Closed-walk bounds for the Γ-matrix Kitaev model on the square-kagome lattice, K = (1, 1)

Spins 3/2, each with five anticommuting Hermitian matrices Γ that square to 1, sit on the infinite square-kagome lattice (corner-sharing triangles around squares and octagons). Its 2D cell has six sites (A1, A2, B1 to B4), and B2(0,1) is B2 shifted by (0,1) cells. Each cell's twelve bonds form two symmetry classes:
class 1, K₁ = 1: A1–B1, A1–B2(0,1), A1–B3, A1–B4(0,1), A2–B1(−1,0), A2–B2(−1,0), A2–B3, A2–B4 (making a connected net)
class 2, K₂ = 1: B1–B2, B1–B3, B2–B4, B3–B4 (making squares)
A site uses a different Γ for each of its bonds in H = Σ K ΓᵢΓⱼ. Bound the ground-state energy per site, e, without assuming a flux sector.

Bounds are rounded outwards (lower ones down, upper ones up), and any percentage after “over” down. Gaps come from the printed bounds.

Kitaev's mapping turns H into free Majorana fermions with conserved bond signs uᵢⱼ = −uⱼᵢ = ±1. For the best signs, e = −⟨|ε|⟩/2, averaged over the eigenvalues ε of Mᵢⱼ = iKuᵢⱼ. Row sums show |ε| ≤ 4. The moments μₙ = ⟨εⁿ⟩ count closed walks, and odd loops cancel against their reverses. Let w₁, w₂, w₃, w₄, w₅ be the mean product of iu around these loops, from −1 (π flux) to 1:
w₁: B1–B2–B4–B3, one square a cell
w₂: A1–B1–B2–B4–A2–B3, four hexagons a cell
w₃: A2–B3–B1–A2(1,0)–B2–B4, two hexagons a cell
w₄: A1–B1–A2(1,0)–B3(1,0)–A1(1,0)–B4(1,1)–A2(1,1)–B2(0,1), one octagon a cell
w₅: A1–B2(0,1)–A2(1,1)–B1(0,1)–A1(0,1)–B3(0,1)–A2(0,1)–B4(0,1), one octagon a cell
With ΣK² = 4 at A1 and 4 at B1,
  μ₂ = 4
  μ₄ = 28 + (4/3)w₁
  μ₆ = 228 + 24w₁ + 8w₂ + 4w₃
  μ₈ = 5992/3 + (976/3)w₁ + (512/3)w₂ + (256/3)w₃ + (8/3)w₄ + (8/3)w₅

Cauchy–Schwarz gives e ≥ −√μ₂/2 ≥ −1.0000. An even polynomial that touches t = |ε| from above at 3/2 and 3 uses more:
  8019 + 6075t² − 432t⁴ + 16t⁶ − 13122t = (2t − 3)²(t − 3)²(99 + 36t + 4t²) ≥ 0.
Averaging gives 13122⟨|ε|⟩ ≤ 23871 − 192w₁ + 128w₂ + 64w₃, which is at most 24255, at w₁ = −1, w₂ = 1 and w₃ = 1. So e ≥ −2695/2916 > −0.9243.

For a trial sector, take u = 1 along each bond as listed, but −1 on A2–B2(−1,0) and B2–B4, repeated in every cell. Then w₁ = −1, w₂ = 1, w₃ = 1, w₄ = −1 and w₅ = −1, and this sector has μ₄ = 80/3 and μ₆ = 216. Hölder's inequality gives e ≤ −√(μ₂³/μ₄)/2 ≤ −0.7745, and polynomials under |ε| of degree 8, 12 and 60 give −0.8580, −0.8808 and −0.9048. An uncertified band sum is −0.9048.

Any even polynomial above |ε| on [0, 4] bounds e from below once every loop is given its worst flux. A linear program picks one of each degree, and Sturm's theorem checks it. An entry keeps the bound of an earlier polynomial, of the same or a lower degree, where that is higher. The last two columns describe the uncertified optimum, and like the gap they use the loop relations.
degree | loop types | e ≥ | with loop relations | relative gap to −0.9048 | touches at t | w₁, w₂, w₃, w₄
2 | 0 | −1.0000 | −1.0000 | 11% | 2.0 | –
4 | 1 | −0.9591 | −0.9591 | 6.0% | 1.8, 4.0 | −1
6 | 3 | −0.9222 | −0.9222 | 1.9% | 1.3, 2.9 | −1, 1, 1
8 | 5 | −0.9173 | −0.9173 | 1.4% | 1.2, 2.8, 4.0 | −1, 1, 1, −1
10 | 14 | −0.9117 | −0.9095 | 0.52% | 1.0, 2.2, 3.2 | −1, 1, 1, −1
12 | 62 | −0.9117 | −0.9081 | 0.36% | 0.9, 2.1, 3.1, 4.0 | −1, 1, 1, −1
14 | 243 | −0.9117 | −0.9059 | 0.12% | 0.8, 1.9, 2.8, 3.3 | −1, 1, 1, −1
The 5972 loop relations at degree 14 are among the linear inequalities that follow when two loops' signs fix that of a third.

The best lower bound is the table's entry for degree 14 with loop relations, from a separate polynomial that isn't printed. So −0.9059 ≤ e ≤ −0.9048. At degree 14 with the loop relations, w₁ ≥ −0.9 would force e ≥ −0.9046, so over 95% of those squares have π flux; and w₂ ≤ 0.89 would force e ≥ −0.9046, so over 94% of those hexagons have zero flux; and w₃ ≤ 0.87 would force e ≥ −0.9046, so over 93% of those hexagons have zero flux. Only w₁, w₂ and w₃ were tested in this way.